Is Seidl's plan optimal for two electrons with a softened Coulomb repulsion?

On a continuous line, the unit cells from x = 0 to 8 have constant densities ρ = A 0.4, B 0.3, C 0.1, D 0.1, E 0.3, F 0.4, G 0.3, H 0.1. Pairs at distance d repel with w = 1/√(d² + 9). V is the least mean repulsion of any plan, a joint distribution of the 2 positions with density ρ.

Bounds on V are rounded outwards (lower ones down, upper ones up), and percentages come from the printed numbers. Numbers after “at least” are rounded down, and those after “within” up, as is the constant κ.

With ∫xρ = 7.5 and ∫x²ρ ≈ 39.27, the mean d² of a pair is at most 2(39.27 − 56.25/2) ≈ 22.3, which would need a fixed centre of mass. As w is falling and convex in d², V ≥ 0.178.

The running totals of ρ are 0.4, 0.7, 0.8, 0.9, 1.2, 1.6, 1.9, 2. Seidl's plan puts particles where they reach t and t + 1, for t uniform in (0, 1), moving linearly through
t | positions | repulsion, at the unrounded positions
0 | 0, 4.33 | 0.190
0.2 | 0.5, 5 | 0.185
0.4 | 1, 5.5 | 0.185
0.6 | 1.67, 6 | 0.190
0.7 | 2, 6.33 | 0.190
0.8 | 3, 6.67 | 0.211
0.9 | 4, 7 | 0.236
1 | 4.33, 8 | 0.211
Integrating over t gives V ≤ 0.1955128. The plan would be optimal if w were convex in d, but w is concave below d ≈ 2.12. The tangent at d = 3.82 stays under w down to 0, and using it on that stretch makes w convex and gives V ≥ 0.1953081. The two differ because neighbours come within 3.00.

A plan on cell centres becomes a continuous one, with the same distances, when all particles slide together across their cells. This one gives V ≤ 0.1986:
probability | cells | d | repulsion, rounded
0.2 | AE | 4 | 0.2000
0.2 | AF | 5 | 0.1715
0.2 | BF | 4 | 0.2000
0.1 | BG | 5 | 0.1715
0.1 | CG | 4 | 0.2000
0.1 | DG | 3 | 0.2357
0.1 | EH | 3 | 0.2357

For a lower bound, take any plan and round each coordinate up or down at random, independently and without bias, to a mesh of spacing h. That adds a variance of h²/6 on average, so if w″ ≤ κ the repulsion rises by at most κh²/6 for each pair. Here w″ peaks at d² = 13.5, and κ = 0.0075 suffices. Whatever the plan, each cell's weight goes equally to its ends, giving node occupations m. So for any potential u on the nodes, the rounded plan costs at least the mesh bound, Σmu + min(repulsion − Σu), minimized over all their configurations. For h = 1, with an optimal u rounded:
x = 0, 1, 2, 3, 4, 5, 6, 7, 8: m = 0.2, 0.35, 0.2, 0.1, 0.2, 0.35, 0.35, 0.2, 0.05; u = 0, 0.0285, 0.057, 0.0855, 0.1212, 0.0927, 0.0642, 0.0357, 0
Rounded down, Σmu is 0.11622 and the minimum is 0.07879, with particles at 0 and 5.

Finer meshes, with upper bounds from sliding plans across cells of side h (the best of which stands for V in gap/V), give
h | nodes | mesh bound | κh²/6, rounded up | V ≥ | V ≤ | gap/V | time
1 | 9 | 0.1950 | 0.0013 | 0.1937 | 0.1986 | 2.5% | <0.01 s
1/2 | 17 | 0.19531 | 0.00032 | 0.19499 | 0.19621 | 0.62% | <0.01 s
1/4 | 33 | 0.19546 | 0.00008 | 0.19538 | 0.19569 | 0.16% | <0.01 s
1/8 | 65 | 0.195500 | 0.000020 | 0.195480 | 0.195557 | 0.039% | 0.01 s
1/16 | 129 | 0.1955098 | 0.0000049 | 0.1955049 | 0.1955238 | 0.0097% | 0.03 s
1/32 | 257 | 0.1955120 | 0.0000013 | 0.1955107 | 0.1955156 | 0.0025% | 0.08 s

The best of these bounds are 0.1955107 ≤ V ≤ 0.1955128, so Seidl's plan is within 0.0011%, but not proved optimal. Changing the range in w = 1/√(d² + s), and taking the better of the mesh h = 1/16 and the bounds from Seidl's plan:
s | V ≥ | V ≤ | Seidl's plan | which is
1 | 0.2361 | 0.2362 | 0.2362 | optimal, as the tangent at d = 1.28 leaves w unchanged at all its distances
4 | 0.2179 | 0.2180 | 0.2180 | optimal, as the tangent at d = 2.55 leaves w unchanged at all its distances
25 | 0.152324 | 0.152329 | 0.153704 | too high by at least 0.90%
81 | 0.09952 | 0.09953 | 0.10078 | too high by at least 1.2%